Bounds on the charge dispersion of a superconducting island with Josephson energy −20 cos φ + 1.2 cos 2φ + 4 cos 3φ

A superconducting island has H = 4(n − g)² + V in units of its charging energy e²/2C, with V = −20 cos φ + 1.2 cos 2φ + 4 cos 3φ. The phase φ has period 2π, and n = −i d/dφ counts Cooper pairs, with no cut-off. The offset charge is g. V has local minima of −17.1 at φ ≈ ±0.695; a local minimum of 17.2 at φ = π; a local maximum of −14.8 at φ = 0; local maxima of 17.9 at φ ≈ ±2.62. Bound the charge dispersion, Δ, which is the ground energy at g = ½ minus that at g = 0.

Bounds, including derived ones, are rounded outwards (lower ones down, upper ones up). The relative width of Δ's interval comes from the printed numbers.

Gauging g away makes ψ periodic at g = 0 and antiperiodic at g = ½. Let E₀ be the lowest periodic level, and E₊ and E₋ the lowest even and odd antiperiodic ones, so that Δ = min(E₊, E₋) − E₀. In z = cos φ, V = 16z³ + 2.4z² − 32z − 1.2. Each of these states has the sign of a known function G, so μₜ = ∫zᵗ Gψ dφ are moments of a positive measure (Handy and Bessis). Write (H − E)Gh = GR, with primes for d/dz. Then ∫GRψ = 0 for h = zᵗ is their recursion, and their Hankel minors are nonnegative.
For E₀, with G = 1 and μ₀ = 1:
  R = (4z² − 4)h″ + 4zh′ + (16z³ + 2.4z² − 32z − 1.2 − E)h
  16μₜ₊₃ + 2.4μₜ₊₂ − 32μₜ₊₁ + [0.4(10t² − 3) − E]μₜ − 4t(t − 1)μₜ₋₂ = 0
  μ₃ = (6 + 5E + 160μ₁ − 12μ₂)/80
  μ₄ = (−18 − 15E − 760μ₁ + 100Eμ₁ + 3236μ₂)/1600
  μ₅ = (20854 + 4045E + 130280μ₁ − 300Eμ₁ − 48908μ₂ + 2000Eμ₂)/32000
For E₊, with G = cos(φ/2) and μ₀ = 1:
  R = (4z² − 4)h″ + (8z − 4)h′ + (16z³ + 2.4z² − 32z − 0.2 − E)h
  16μₜ₊₃ + 2.4μₜ₊₂ − 32μₜ₊₁ + [0.2(20t² + 20t − 1) − E]μₜ − 4tμₜ₋₁ − 4t(t − 1)μₜ₋₂ = 0
  μ₃ = (1 + 5E + 160μ₁ − 12μ₂)/80
  μ₄ = (397 − 15E − 1260μ₁ + 100Eμ₁ + 3236μ₂)/1600
  μ₅ = (15609 + 4045E + 147780μ₁ − 300Eμ₁ − 66908μ₂ + 2000Eμ₂)/32000
For E₋, with G = sin(φ/2) and μ₀ = 1:
  R = (4z² − 4)h″ + (8z + 4)h′ + (16z³ + 2.4z² − 32z − 0.2 − E)h
  16μₜ₊₃ + 2.4μₜ₊₂ − 32μₜ₊₁ + [0.2(20t² + 20t − 1) − E]μₜ + 4tμₜ₋₁ − 4t(t − 1)μₜ₋₂ = 0
  μ₃ = (1 + 5E + 160μ₁ − 12μ₂)/80
  μ₄ = (−403 − 15E − 1260μ₁ + 100Eμ₁ + 3236μ₂)/1600
  μ₅ = (18009 + 4045E + 115780μ₁ − 300Eμ₁ − 66908μ₂ + 2000Eμ₂)/32000

An h with R > 0 contradicts this, and so excludes E. For G = 1 and E = −11,
  h = z³ − 3z² − 7z − 1.7
  h′ = 3z² − 6z − 7
  h″ = 6z − 6
  R = 16z⁶ − 45.6z⁵ − 151.2z⁴ + 97.8z³ + 142.52z² − 66.2z + 7.34
R is positive for −1 < z < 1, with minimum 0.32 at z ≈ 0.208. Here h changes sign at z ≈ −0.279. Kept only where h < 0, so that hR < 0, the test function is a trial state of energy below E, so E₀ < −11.
For G = cos(φ/2) and E = −13.5,
  h = −z³ + z² + 1.6z + 1.3
  h′ = −3z² + 2z + 1.6
  h″ = −6z + 2
  R = −16z⁶ + 13.6z⁵ + 60z⁴ − 68.66z³ + 1.22z² + 8.48z + 2.89
R is positive for −1 < z < 1, with minimum 0.11 at z ≈ 0.827. As h > 0 too, the local energy E + R/h exceeds E, and E₊ > −13.5 (Barta).
The table has the best bounds found as more moments are used, each with an exactly checked h. Diagonalization guides the search for E.

moments up to | E₀ | E₊ | E₋ | Δ | seconds
z⁴ | [−15.6, −1.1] | [−15.2, −10.7] | [−10.9, 14.5] | ≤ 4.9 | 0.07
z⁶ | [−13.9, −11.2] | [−13.31, −11.7] | [−6.0, −1.1] | ≤ 2.2 | 0.07
z⁸ | [−12.90, −12.77] | [−12.90, −12.783] | [−4.53, −4.41] | ≤ 0.117 | 0.09
z¹⁰ | [−12.8389, −12.8298] | [−12.8344, −12.8328] | [−4.481, −4.455] | ≤ 0.0061 | 0.1
z¹² | [−12.83457, −12.83396] | [−12.83360, −12.83334] | [−4.46731, −4.46664] | [0.00036, 0.00123] | 0.1
z¹⁶ | [−12.83426923, −12.83426885] | [−12.833479953, −12.833479890] | [−4.46701725, −4.46701655] | [0.000788897, 0.000789340] | 0.2

The last interval for Δ has a width of 5.6×10⁻⁴ times its midpoint. At g = ½ the ground state is even about φ = 0 in this gauge, and the first excitation energy lies in [8.366462640, 8.366463403].

The same method gives Δ as the capacitance is scaled, with V and the unit of energy kept. The factor 3 was not tried, as diagonalization gives too small a Δ there.

factor | Δ
0.5 | [0.02580700, 0.02580705]
1 | [0.000788897, 0.000789340]
2 | [0.00000698776, 0.00000698868]